Limits on short-range order in an alloy on the Shastry–Sutherland lattice

The infinite Shastry–Sutherland lattice has sites (1,−2), (−2,−1), (2,1), (−1,2), repeated with periods (6,0) and (0,6), with metric R² = x² + y². A fraction θ of the sites hold solute atoms (n = 1), and the rest host atoms (n = 0). Each symmetry class of pairs has a mean P = ⟨nᵢnⱼ⟩ and a Warren–Cowley parameter α = (P − θ²)/(θ − θ²).

class | R² | example | pairs per site
1 | 8 | (4,−1) to (2,1) | 1/2
2 | 10 | (2,1) to (−1,2) | 2
5 | 34 | (1,−2) to (−4,1) | 2
6 | 36 | (−4,1) to (2,1) | 2

Bound α₆ from both sides, over all arrangements with (θ, α₁, α₂, α₅) = (1/4, −0.3, −0.1, −0.15), (1/2, −0.1, −0.2, −0.35), (1/2, −0.4, 0.05, 0.3), (1/5, 0.3, 0, 0.35), (2/5, 0.5, −0.35, 0.05), (1/6, −0.15, −0.2, −0.2), (1/5, 0.15, −0.25, 0.3), (1/3, −0.3, −0.5, 0.25) or (1/3, −0.5, −0.25, 0.2).

An inequality that holds in every state of a small cluster can be averaged over all the cluster's symmetry images. That makes it a linear constraint on the moments (θ, P₁, P₂, P₅, P₆) in any configuration, periodic or not. Below, a, b, c, … are the values on a cluster's sites, in order, and brackets give the classes of their pairs. Coexisting domains of periodic structures attain any weighted mean of their moments.

For (1/4, −0.3, −0.1, −0.15), P = (1 + 3α)/16.
Trivially P₁ ≥ 0, so α₁ ≥ −1/3. Let I be the pure host, with moments (0, 0, 0, 0, 0). Let II be solute atoms only at (−2,−13), (2,−11), (−7,−10), (7,−8), (4,−7), (−4,−5), (5,−4), (1,−2), (10,−1), (2,1), (−1,2), (−5,4), (4,5), (8,7), (−7,8), (1,10), (10,11), (−4,13), (5,14), with periods (18,0), (0,30) (60-site cell), with moments (19/60, 0, 1/20, 1/8, 0). The mixture (4/19) I + (15/19) II attains it.
On the pair a (4,−1), b (2,1) [in class 1], L₁ = ⟨b(1−a)⟩ = θ − P₁ ≥ 0.
P₁ = θ − L₁ ≤ 1/4, so α₁ ≤ 1. Let III be the pure solute, with moments (1, 1, 1, 1, 1). The mixture (3/4) I + (1/4) III attains it.

Now fix α₁ = −0.3, so that P₁ = 1/160.
Trivially P₂ ≥ 0, so α₂ ≥ −1/3. Let IV be solute atoms only where 4x + 3y ≡ 1, 2, 4, 5, 13, 23 mod 30 (20-site cell), with moments (3/10, 0, 0, 3/20, 1/20). Let V be solute atoms only where x ≡ 1 mod 2 (4-site cell), with moments (1/2, 1/2, 0, 0, 1/2). The mixture (7/40) I + (13/16) IV + (1/80) V attains it.
On the triangle a (2,1), b (−1,2), c (1,4) [bc in class 1; ab, ac in 2], the integer N = b+c−a has ⟨N⟩ = θ and ⟨N²⟩ = 3θ + 2P₁ − 4P₂, so N(N−1) ≥ 0 gives L₂ = θ + P₁ − 2P₂ ≥ 0.
P₂ = (θ + P₁ − L₂)/2 ≤ 41/320, so α₂ ≤ 7/20. Let VI be solute atoms only where y ≡ 1 mod 3 (4-site cell), with moments (1/2, 0, 1/4, 1/4, 1/2). The mixture (81/160) I + (39/80) VI + (1/160) III attains it.

Now fix α₂ = −0.1, so that P₁ = 1/160 and P₂ = 7/160.
Trivially P₅ ≥ 0, so α₅ ≥ −1/3. Let VII be solute atoms only where x − y ≡ 1 mod 3 (4-site cell), with moments (1/4, 0, 0, 0, 1/4). Let VIII be solute atoms only at (1,−2), (−2,−1), (2,1), (−1,2), with periods (12,0), (0,12) (16-site cell), with moments (1/4, 0, 1/8, 0, 0). The mixture (1/80) I + (5/8) VII + (7/20) VIII + (1/80) V attains it.
On (4,−1), (−1,2), (1,4) [bc in 1; ab, ac in 5], (b+c−a)(b+c−a−1) ≥ 0 gives L₃ = θ + P₁ − 2P₅ ≥ 0.
P₅ = (θ + P₁ − L₃)/2 ≤ 41/320, so α₅ ≤ 7/20. Let IX be solute atoms only where y ≡ 1, 5 mod 9 (12-site cell), with moments (1/3, 0, 0, 1/6, 1/6). The mixture (27/80) I + (81/160) IX + (3/20) VI + (1/160) III attains it.

Now fix α₅ = −0.15, so that P₁ = 1/160, P₂ = 7/160 and P₅ = 11/320.
Trivially P₆ ≥ 0, so α₆ ≥ −1/3. Let X be solute atoms only where x − y ≡ 1, 11 mod 12 (8-site cell), with moments (1/4, 0, 0, 0, 0). Let XI be solute atoms only where x + y ≡ 1 mod 4 (8-site cell), with moments (1/2, 1/2, 1/4, 1/4, 0). The mixture (19/240) I + (13/30) X + (9/40) VIII + (1/4) II + (1/80) XI attains it.
On (−4,1), (2,1), (1,4) [bc in 2; ac in 5; ab in 6], (a−b+c)(a−b+c−1) ≥ 0 gives L₄ = θ − P₂ + P₅ − P₆ ≥ 0.
P₆ = θ − P₂ + P₅ − L₄ ≤ 77/320, so α₆ ≤ 19/20. Let XII be solute atoms only where y ≡ 1, 2 mod 9 (12-site cell), with moments (1/3, 0, 1/6, 0, 1/6). The mixture (27/160) I + (5/8) VII + (9/160) XII + (11/80) VI + (1/80) V attains it. These bounds on α₆ span 96% of a lone pair's range, −1/3 to 1.

For (1/2, −0.1, −0.2, −0.35), P = (1 + α)/4, so P₁ = 9/40, P₂ = 1/5 and P₅ = 13/80.
On (1,−2), (−4,1), (1,4) [ab, bc in 5; ac in 6], (a+b+c−1)(a+b+c−2) ≥ 0 gives L₅ = 1 − 3θ + 2P₅ + P₆ ≥ 0.
P₆ = 3θ + L₅ − 1 − 2P₅ ≥ 7/40, so α₆ ≥ −3/10. Let XIII be solute atoms only where x − y ≡ 0, 4, 5 mod 9 (12-site cell), with moments (1/3, 1/6, 1/6, 0, 0). Let XIV be solute atoms only where 3x − y ≡ 1, 11 mod 12 (8-site cell), with moments (1/2, 0, 1/4, 1/4, 0). Let XV be host atoms only where x − y ≡ 0, 4, 5 mod 9 (12-site cell), with moments (2/3, 1/2, 1/2, 1/3, 1/3). The mixture (9/80) XIII + (19/40) XIV + (11/40) V + (1/40) XI + (9/80) XV attains it.
P₆ = θ − P₂ + P₅ − L₄ ≤ 37/80, so α₆ ≤ 17/20. Let XVI be host atoms only where y ≡ 1, 2 mod 9 (12-site cell), with moments (2/3, 1/3, 1/2, 1/3, 1/2). The mixture (3/16) XII + (2/5) VI + (13/40) V + (3/80) XVI + (1/20) III attains it. These bounds on α₆ span 58% of a lone pair's range, −1 to 1.

For (1/2, −0.4, 0.05, 0.3), P = (1 + α)/4, so P₁ = 3/20, P₂ = 21/80 and P₅ = 13/40.
On the sites of L₅, (a−b+c)(a−b+c−1) ≥ 0 gives L₆ = θ − 2P₅ + P₆ ≥ 0.
P₆ = 2P₅ + L₆ − θ ≥ 3/20, so α₆ ≥ −2/5. Let XVII be solute atoms only where y ≡ 1, 4, 8, 11 mod 12 (8-site cell), with moments (1/2, 1/4, 1/8, 3/8, 1/4). The mixture (7/80) I + (23/40) XIV + (1/4) XVII + (7/80) III attains it.
On the sites of L₄, (b+c−a)(b+c−a−1) ≥ 0 gives L₇ = θ + P₂ − P₅ − P₆ ≥ 0.
P₆ = θ + P₂ − P₅ − L₇ ≤ 7/16, so α₆ ≤ 3/4. The mixture (1/40) I + (3/8) IX + (9/20) VI + (3/20) III attains it. These bounds on α₆ span 58% of a lone pair's range, −1 to 1.

For (1/5, 0.3, 0, 0.35), P = (1 + 4α)/25, so P₁ = 11/125, P₂ = 1/25 and P₅ = 12/125.
Trivially P₆ ≥ 0, so α₆ ≥ −1/4. Let XVIII be solute atoms only where x − y ≡ 0, 1, 8 mod 9 (12-site cell), with moments (1/3, 1/6, 0, 1/6, 0). The mixture (231/500) I + (3/25) II + (141/500) XVIII + (27/500) XIV + (41/500) XI attains it.
P₆ = θ + P₂ − P₅ − L₇ ≤ 18/125, so α₆ ≤ 13/20. The mixture (66/125) I + (42/125) IX + (12/125) V + (1/25) III attains it. These bounds on α₆ span 72% of a lone pair's range, −1/4 to 1.

For (2/5, 0.5, −0.35, 0.05), P = (4 + 6α)/25, so P₁ = 7/25, P₂ = 19/250 and P₅ = 43/250.
On a (1,−2), b (−4,1), c (2,1), d (1,4) [ac, cd in 2; ab, bd in 5; ad, bc in 6], N = a+b+c+d has ⟨N⟩ = 4θ and ⟨N²⟩ = 4θ + 4P₂ + 4P₅ + 4P₆, so (N−1)(N−2) ≥ 0 gives L₈ = 1 − 4θ + 2P₂ + 2P₅ + 2P₆ ≥ 0.
P₆ = (4θ + L₈ − 1 − 2P₂ − 2P₅)/2 ≥ 13/250, so α₆ ≥ −9/20. The mixture (147/250) XVIII + (3/250) XIII + (1/25) XIV + (13/125) V + (32/125) XI attains it.
P₆ = θ + P₂ − P₅ − L₇ ≤ 38/125, so α₆ ≤ 3/5. The mixture (24/125) I + (18/125) IX + (36/125) XVII + (42/125) V + (1/25) III attains it. These bounds on α₆ span 63% of a lone pair's range, −2/3 to 1.

For (1/6, −0.15, −0.2, −0.2), P = (1 + 5α)/36, so P₁ = 1/144, P₂ = 0 and P₅ = 0.
Trivially P₆ ≥ 0, so α₆ ≥ −1/5. Let XIX be solute atoms only where x + y ≡ 3 mod 12 (8-site cell), with moments (1/4, 1/4, 0, 0, 0). The mixture (1/3) I + (23/36) X + (1/36) XIX attains it.
P₆ = θ − P₂ + P₅ − L₄ ≤ 1/6, so α₆ ≤ 1. The mixture (25/72) I + (23/36) VII + (1/72) V attains it. These bounds on α₆ span 100% of a lone pair's range, −1/5 to 1.

For (1/5, 0.15, −0.25, 0.3), P = (1 + 4α)/25, so P₁ = 8/125, P₂ = 0 and P₅ = 11/125.
Trivially P₆ ≥ 0, so α₆ ≥ −1/4. Let XX be solute atoms only at (5,−4), (−2,−1), (2,1), (7,4), with periods (12,0), (0,12) (16-site cell), with moments (1/4, 0, 0, 1/8, 0). The mixture (41/125) I + (12/125) X + (24/125) XX + (48/125) XVIII attains it.
On a (1,−2), b (−2,−1), c (−4,1), d (2,1), e (−1,2), f (1,4), add these lines, whose means follow the arrows:
  c + f → 2θ
  −ef → −P₁
  ab + ad + be + ce + df → 5P₂
  −(ac + bf + cf) → −3P₅
  −cd → −P₆
Over 2⁶ states the least sum is 0, so L₉ = 2θ − P₁ + 5P₂ − 3P₅ − P₆ ≥ 0.
P₆ = 2θ − P₁ + 5P₂ − 3P₅ − L₉ ≤ 9/125, so α₆ ≤ 1/5. The mixture (53/125) I + (36/125) IX + (6/25) XVIII + (6/125) V attains it. These bounds on α₆ span 36% of a lone pair's range, −1/4 to 1.

For (1/3, −0.3, −0.5, 0.25), P = (1 + 2α)/9, so P₁ = 2/45, P₂ = 0 and P₅ = 1/6.
On a (−4,1), b (2,1), c (−1,2), d (1,4) [cd in 1; ac, bc, bd in 2; ad in 5; ab in 6], N = a+b+c+d has ⟨N⟩ = 4θ and ⟨N²⟩ = 4θ + 2P₁ + 6P₂ + 2P₅ + 2P₆, so (N−1)(N−2) ≥ 0 gives L₁₀ = 1 − 4θ + P₁ + 3P₂ + P₅ + P₆ ≥ 0.
P₆ = 4θ + L₁₀ − 1 − P₁ − 3P₂ − P₅ ≥ 11/90, so α₆ ≥ 1/20. The mixture (11/15) IX + (4/15) XVIII attains it.
P₆ = 2θ − P₁ + 5P₂ − 3P₅ − L₉ ≤ 11/90, so α₆ ≤ 1/20. The mixture (11/15) IX + (4/15) XVIII attains it. That forces α₆ = 1/20.

For (1/3, −0.5, −0.25, 0.2), P = (1 + 2α)/9, so P₁ = 0, P₂ = 1/18 and P₅ = 7/45.
On a cluster of 16 sites, optimized weights (not listed), checked on all 2¹⁶ states, give L₁₁ = 36 − 134θ + 52P₁ + 120P₂ + 6P₅ + 85P₆ ≥ 0.
P₆ = (134θ + L₁₁ − 36 − 52P₁ − 120P₂ − 6P₅)/85 ≥ 16/1275, so α₆ ≥ −377/850. The mixture (1/15) XX + (4/9) IV + (1/3) II + (7/45) XIV only reaches −2/5.
P₆ = θ + P₂ − P₅ − L₇ ≤ 7/30, so α₆ ≤ 11/20. The mixture (4/45) I + (4/45) VII + (3/5) IX + (2/9) VI attains it. These bounds on α₆ span 66% of a lone pair's range, −1/2 to 1.

The searches whose results were kept took 1 s.